The curvature of the energy in N for the spin-1/2 XXZ model on a graph of six sites and 13 bonds

The bonds ⟨ij⟩ are 1–2, 1–3, 1–4, 1–5, 2–3, 2–4, 2–5, 3–4, 3–5, 3–6, 4–5, 4–6, 5–6. H = Σ J [Δ SᵢᶻSⱼᶻ − SᵢˣSⱼˣ − SᵢʸSⱼʸ], in the sector whose total Sᶻ is N below its maximum. With E(N) the lowest eigenvalue, is G = E(N + 1) + E(N − 1) − 2E(N) positive?
  (a) N = 3; J = 4 on 3–4, 3–5, 4–5, 16 on 3–6, 4–6, 5–6 and 8 elsewhere; Δ = 3
  (b) N = 3; J = 4; Δ = 1

Bounds are rounded outwards (lower ones down, upper ones up). Percentages come from the rounded numbers as printed.

(a) Take N = 2. No off-diagonal element is positive, so by Perron–Frobenius some ground state is nonnegative and has every symmetry. Up to the site permutations (3 4 5), (1 2) and (3 4), the amplitudes (with their weights) are ψ₁ on ↓↓↑↑↑↑ (1), ψ₂ on ↓↑↓↑↑↑ (6), ψ₃ on ↓↑↑↑↑↓ (2), ψ₄ on ↑↑↓↓↑↑ (3), ψ₅ on ↑↑↓↑↑↓ (3). The weight w counts the configurations that share an amplitude. H is symmetric for the squared norm Σ wψ², and ⟨H⟩ = Σ wψ(Hψ)/Σ wψ². On the amplitudes, H acts as
  (Hψ)₁ = 15ψ₁ − 24ψ₂
  (Hψ)₂ = −4ψ₁ − 5ψ₂ − 8ψ₃ − 8ψ₄
  (Hψ)₃ = −24ψ₂ − 37ψ₃ − 12ψ₅
  (Hψ)₄ = −16ψ₂ − 25ψ₄ − 16ψ₅
  (Hψ)₅ = −8ψ₃ − 16ψ₄ − ψ₅
For any positive ψ, the lowest level is a weighted average of the entry-by-entry ratios Hψ/ψ, as the overlap of ψ with that nonnegative ground state shows. So the least ratio is a lower bound (Barta), while ⟨H⟩ is an upper bound. ψ = (4, 8, 28, 12, 9) gives Hψ = (−132, −376, −1336, −572, −425), with ratios of about −33, −47, −47.71, −47.67, −47.22. The least gives E(2) ≥ −334/7 ≥ −47.7143, and ⟨H⟩ = (−528 − 18048 − 74816 − 20592 − 11475)/(16 + 384 + 1568 + 432 + 243) ≤ −47.4684.

Take N = 3. The amplitudes (with their weights) are ψ₁ on ↓↓↓↑↑↑ (3), ψ₂ on ↓↓↑↑↑↓ (1), ψ₃ on ↓↑↓↓↑↑ (6), ψ₄ on ↓↑↓↑↑↓ (6), ψ₅ on ↑↑↓↓↓↑ (1), ψ₆ on ↑↑↓↓↑↓ (3). Now
  (Hψ)₁ = −ψ₁ − 8ψ₂ − 16ψ₃
  (Hψ)₂ = −24ψ₁ − 57ψ₂ − 24ψ₄
  (Hψ)₃ = −8ψ₁ − 29ψ₃ − 16ψ₄ − 4ψ₅
  (Hψ)₄ = −4ψ₂ − 16ψ₃ − 29ψ₄ − 8ψ₆
  (Hψ)₅ = −24ψ₃ − 57ψ₅ − 24ψ₆
  (Hψ)₆ = −16ψ₄ − 8ψ₅ − ψ₆
ψ = (3, 16, 4, 4, 16, 3) gives Hψ = (−195, −1080, −268, −268, −1080, −195), with ratios −65, −67.5, −67, −67, −67.5, −65. The least gives E(3) ≥ −135/2 = −67.5, and ⟨H⟩ = (−1755 − 17280 − 6432 − 6432 − 17280 − 1755)/(27 + 256 + 96 + 96 + 256 + 27) ≤ −67.1952.

Take N = 4. The amplitudes (with their weights) are ψ₁ on ↓↓↓↓↑↑ (3), ψ₂ on ↓↓↓↑↑↓ (3), ψ₃ on ↓↑↓↓↓↑ (2), ψ₄ on ↓↑↓↓↑↓ (6), ψ₅ on ↑↑↓↓↓↓ (1). Now
  (Hψ)₁ = −ψ₁ − 16ψ₂ − 8ψ₃
  (Hψ)₂ = −16ψ₁ − 25ψ₂ − 16ψ₄
  (Hψ)₃ = −12ψ₁ − 37ψ₃ − 24ψ₄
  (Hψ)₄ = −8ψ₂ − 8ψ₃ − 5ψ₄ − 4ψ₅
  (Hψ)₅ = −24ψ₄ + 15ψ₅
ψ = (9, 12, 28, 8, 4) gives Hψ = (−425, −572, −1336, −376, −132), with ratios of about −47.22, −47.67, −47.71, −47, −33. The least gives E(4) ≥ −334/7 ≥ −47.7143, and ⟨H⟩ = (−11475 − 20592 − 74816 − 18048 − 528)/(243 + 432 + 1568 + 384 + 16) ≤ −47.4684.

Hence G ≥ −47.7143 − 47.7143 − 2·(−67.1952) = 38.9618 and G ≤ −47.4684 − 47.4684 − 2·(−67.5) = 40.0632, a range of 2.8% of the uncertified numerical value 39.420. So G > 0, and at any chemical potential μ strictly between −19.4809 and 19.4809, E − μN is lower at N = 3 than at 2 or 4.

(b) Take N = 2. Up to the site permutations (3 4 5), (1 2) and (3 4), the amplitudes (with their weights) are ψ₁ on ↓↓↑↑↑↑ (1), ψ₂ on ↓↑↓↑↑↑ (6), ψ₃ on ↓↑↑↑↑↓ (2), ψ₄ on ↑↑↓↓↑↑ (3), ψ₅ on ↑↑↓↑↑↓ (3). Now
  (Hψ)₁ = ψ₁ − 12ψ₂
  (Hψ)₂ = −2ψ₁ − 7ψ₂ − 2ψ₃ − 4ψ₄
  (Hψ)₃ = −6ψ₂ − 3ψ₃ − 6ψ₅
  (Hψ)₄ = −8ψ₂ − 7ψ₄ − 4ψ₅
  (Hψ)₅ = −4ψ₃ − 4ψ₄ − 3ψ₅
ψ = (17, 23, 19, 30, 16) gives Hψ = (−259, −353, −291, −458, −244), with ratios of about −15.24, −15.35, −15.32, −15.27, −15.25. The least gives E(2) ≥ −353/23 ≥ −15.3479, and ⟨H⟩ = (−4403 − 48714 − 11058 − 41220 − 11712)/(289 + 3174 + 722 + 2700 + 768) ≤ −15.3021.

Take N = 3. The amplitudes (with their weights) are ψ₁ on ↓↓↓↑↑↑ (3), ψ₂ on ↓↓↑↑↑↓ (1), ψ₃ on ↓↑↓↓↑↑ (6), ψ₄ on ↓↑↓↑↑↓ (6), ψ₅ on ↑↑↓↓↓↑ (1), ψ₆ on ↑↑↓↓↑↓ (3). Now
  (Hψ)₁ = −5ψ₁ − 2ψ₂ − 8ψ₃
  (Hψ)₂ = −6ψ₁ − 5ψ₂ − 12ψ₄
  (Hψ)₃ = −4ψ₁ − 9ψ₃ − 4ψ₄ − 2ψ₅
  (Hψ)₄ = −2ψ₂ − 4ψ₃ − 9ψ₄ − 4ψ₆
  (Hψ)₅ = −12ψ₃ − 5ψ₅ − 6ψ₆
  (Hψ)₆ = −8ψ₄ − 2ψ₅ − 5ψ₆
ψ = (17, 27, 22, 22, 27, 17) gives Hψ = (−315, −501, −408, −408, −501, −315), with ratios of about −18.53, −18.56, −18.55, −18.55, −18.56, −18.53. The least gives E(3) ≥ −167/9 ≥ −18.5556, and ⟨H⟩ = (−16065 − 13527 − 53856 − 53856 − 13527 − 16065)/(867 + 729 + 2904 + 2904 + 729 + 867) = −18.544.

Take N = 4. The amplitudes (with their weights) are ψ₁ on ↓↓↓↓↑↑ (3), ψ₂ on ↓↓↓↑↑↓ (3), ψ₃ on ↓↑↓↓↓↑ (2), ψ₄ on ↓↑↓↓↑↓ (6), ψ₅ on ↑↑↓↓↓↓ (1). Now
  (Hψ)₁ = −3ψ₁ − 4ψ₂ − 4ψ₃
  (Hψ)₂ = −4ψ₁ − 7ψ₂ − 8ψ₄
  (Hψ)₃ = −6ψ₁ − 3ψ₃ − 6ψ₄
  (Hψ)₄ = −4ψ₂ − 2ψ₃ − 7ψ₄ − 2ψ₅
  (Hψ)₅ = −12ψ₄ + ψ₅
ψ = (16, 30, 19, 23, 17) gives Hψ = (−244, −458, −291, −353, −259), with ratios of about −15.25, −15.27, −15.32, −15.35, −15.24. The least gives E(4) ≥ −353/23 ≥ −15.3479, and ⟨H⟩ = (−11712 − 41220 − 11058 − 48714 − 4403)/(768 + 2700 + 722 + 3174 + 289) ≤ −15.3021.

Hence G ≥ −15.3479 − 15.3479 − 2·(−18.544) = 6.3922 and G ≤ −15.3021 − 15.3021 − 2·(−18.5556) = 6.507, a range of 1.8% of the numerical value 6.484. So G > 0, and at any chemical potential μ strictly between −3.1961 and 3.1961, E − μN is lower at N = 3 than at 2 or 4.